The order of the low levels of Li₂H₂⁶⁺ (square, R = 0.8 bohr)

Two electrons move in the continuum around fixed nuclei: Li(1), H(1), Li(2) and H(2) go round a square of side R, where R = 0.8. In atomic units Ĥ = h₁ + h₂ + 1/r₁₂, with h = −∇²/2 − 3/r_Li(1) − 1/r_H(1) − 3/r_Li(2) − 1/r_H(2). Energies omit the nuclear repulsion, 4·3/0.8 + 1/1.1314 + 9/1.1314 ≈ 23.839. The point group is D2h, with Li(1) at (0.57, 0, 0), H(1) at (0, 0.57, 0), Li(2) at (−0.57, 0, 0) and H(2) at (0, −0.57, 0). Levels are numbered 1¹Ag, 2¹Ag, … in each sector. How much of their order can be proved?

Bounds are rounded outwards (lower ones down, upper ones up). Gaps come from the printed numbers.

The states of h below −1.56 are counted by the eigenvalues above 1 of its Birman–Schwinger kernel. Expanding that in 2024 Sturmians, with a bound on the rest, shows that eigenvalue number 30 is at most 0.963, so there are only 29: 7×ag + 5×b₃u + 5×b₂u + 5×b₁u + 2×b₁g + 2×b₂g + 2×b₃g + au. Gaussian orbitals |i⟩ approximate those, and 4×ag + b₁g + 2×b₂u + b₂g + 2×b₃u + b₃g + b₁u more allow for correlation. Bounds on their residuals prove h ≥ Σ eᵢ|i⟩⟨i| − 1.56(1 − P), where P projects on all 41. These are the main ones used below, with their radius about the centre of charge, their mean inverse distance from each kind of centre (which shows where they sit) and their e:

orbital | √⟨r²⟩ | ⟨1/r_Li(1)⟩ | ⟨1/r_H(1)⟩ | e
1ag | 0.651 | 1.96 | 1.45 | −10.532
1b₃u | 0.773 | 2.17 | 1.19 | −8.653
1b₂u | 0.957 | 1.10 | 1.51 | −5.980
1b₁u | 1.05 | 1.05 | 1.02 | −5.273
2ag | 1.1 | 1.31 | 1.18 | −4.486
3ag | 1.5 | 0.86 | 0.82 | −4.262
1b₁g | 1.4 | 0.88 | 0.86 | −3.621
2b₃u | 1.8 | 0.82 | 0.65 | −3.474
1b₂g | 1.5 | 0.85 | 0.75 | −3.467

Without repulsion a configuration has its bare energy, the sum of its e. A state with an electron outside P is only known to lie above −10.532 − 1.56 = −12.092, a ceiling on every bound from these orbitals. Bazley's projection restores part of the repulsion: by Cauchy–Schwarz, 1/r₁₂ is at least the operator that is (Q r₁₂ Q)⁻¹ on a set Q of configurations and 0 elsewhere, so that replacement lowers every level. Here Q holds all 1681 products, and the true Ĥ in the same space gives upper bounds (49 s). Each gap is relative to the level's distance below the one-electron ion at −10.530.

level | leading configuration (uncertified) | its bare energy | lower | upper | gap
1¹Ag | (1ag)² 97% | −10.532 − 10.532 = −21.064 | −19.668 | −19.606 | 0.68%
1³B₃u | 1ag 1b₃u over 99% | −10.532 − 8.653 = −19.185 | −18.246 | −18.233 | 0.17%
1¹B₃u | 1ag 1b₃u 98% | −10.532 − 8.653 = −19.185 | −17.445 | −17.301 | 2.1%
2¹Ag | (1b₃u)² 94% | −8.653 − 8.653 = −17.306 | −15.957 | −15.858 | 1.9%
1³B₂u | 1ag 1b₂u over 99% | −10.532 − 5.980 = −16.512 | −15.562 | −15.546 | 0.32%
1¹B₂u | 1ag 1b₂u 98% | −10.532 − 5.980 = −16.512 | −15.333 | −15.277 | 1.2%
1³B₁u | 1ag 1b₁u 99% | −10.532 − 5.273 = −15.805 | −14.899 | −14.882 | 0.39%
1¹B₁u | 1ag 1b₁u 97% | −10.532 − 5.273 = −15.805 | −14.743 | −14.695 | 1.2%
1³Ag | 1ag 3ag 98% | −10.532 − 4.262 = −14.794 | −14.082 | −14.066 | 0.45%
2³Ag | 1ag 2ag 98% | −10.532 − 4.486 = −15.018 | −14.077 | −14.056 | 0.60%
3¹Ag | 1ag 3ag 95% | −10.532 − 4.262 = −14.794 | −13.991 | −13.951 | 1.2%
4¹Ag | 1ag 2ag 91% | −10.532 − 4.486 = −15.018 | −13.903 | −13.819 | 2.6%
1¹B₁g | 1b₃u 1b₂u 75% | −8.653 − 5.980 = −14.633 | −13.720 | −13.702 | 0.57%
1³B₁g | 1b₃u 1b₂u 93% | −8.653 − 5.980 = −14.633 | −13.691 | −13.675 | 0.51%
2³B₃u | 1ag 2b₃u 98% | −10.532 − 3.474 = −14.006 | −13.379 | −13.366 | 0.46%
2³B₁g | 1ag 1b₁g 92% | −10.532 − 3.621 = −14.153 | −13.376 | −13.352 | 0.85%
2¹B₃u | 1ag 2b₃u 95% | −10.532 − 3.474 = −14.006 | −13.341 | −13.312 | 1.0%
1¹B₂g | 1ag 1b₂g 76% | −10.532 − 3.467 = −13.999 | −13.327 | −13.305 | 0.79%
1³B₂g | 1ag 1b₂g 88% | −10.532 − 3.467 = −13.999 | −13.298 | −13.271 | 0.99%
2¹B₁g | 1ag 1b₁g 73% | −10.532 − 3.621 = −14.153 | −13.263 | −13.198 | 2.4%

The same calculation puts every other level at −13.047 or above, so exactly 11·1 + 9·3 = 38 states lie lower, counting each level's spin and spatial degeneracy. The proved order is 1¹Ag < 1³B₃u < 1¹B₃u < 2¹Ag < 1³B₂u < 1¹B₂u < 1³B₁u < 1¹B₁u < {1³Ag, 2³Ag} < 3¹Ag < 4¹Ag < 1¹B₁g < 1³B₁g < {2³B₃u, 2³B₁g} < {2¹B₃u, 1¹B₂g} < 1³B₂g < 2¹B₁g, with overlapping enclosures in braces. Repulsion puts 3¹Ag below 4¹Ag, although 1ag 3ag starts 0.224 above 1ag 2ag.

Separate Temple–Lehmann bounds with correlated Gaussians narrow 1¹Ag to [−19.610249, −19.610219], 1³B₃u to [−18.2339521, −18.2339208] and 2¹Ag to [−15.86615, −15.86602].

Where one configuration makes up at least half of both a triplet and a singlet of the same symmetry, the best of these enclosures test Hund's rule. The means are those of the pure configuration in each spin:

configuration | levels | ⟨r₁₂⟩ | ⟨1/r₁₂⟩ | singlet − triplet | lower level
1ag 1b₃u | 1³B₃u, 1¹B₃u | 1.16, 0.674 | 0.963, 2.00 | [0.7889208, 0.9329521] | triplet
1ag 1b₂u | 1³B₂u, 1¹B₂u | 1.17, 0.981 | 0.987, 1.31 | [0.213, 0.285] | triplet
1ag 1b₁u | 1³B₁u, 1¹B₁u | 1.22, 1.08 | 0.949, 1.19 | [0.139, 0.204] | triplet
1ag 3ag | 1³Ag, 3¹Ag | 1.54, 1.50 | 0.752, 0.902 | [0.075, 0.131] | triplet
1ag 2ag | 2³Ag, 4¹Ag | 1.19, 1.14 | 0.994, 1.24 | [0.153, 0.258] | triplet
1b₃u 1b₂u | 1³B₁g, 1¹B₁g | 1.16, 1.14 | 0.998, 1.10 | [−0.045, −0.011] | singlet
1ag 2b₃u | 2³B₃u, 2¹B₃u | 1.78, 1.77 | 0.666, 0.752 | [0.025, 0.067] | triplet
1ag 1b₁g | 2³B₁g, 2¹B₁g | 1.46, 1.44 | 0.813, 0.894 | [0.089, 0.178] | triplet
1ag 1b₂g | 1³B₂g, 1¹B₂g | 1.50, 1.49 | 0.788, 0.854 | [−0.056, −0.007] | singlet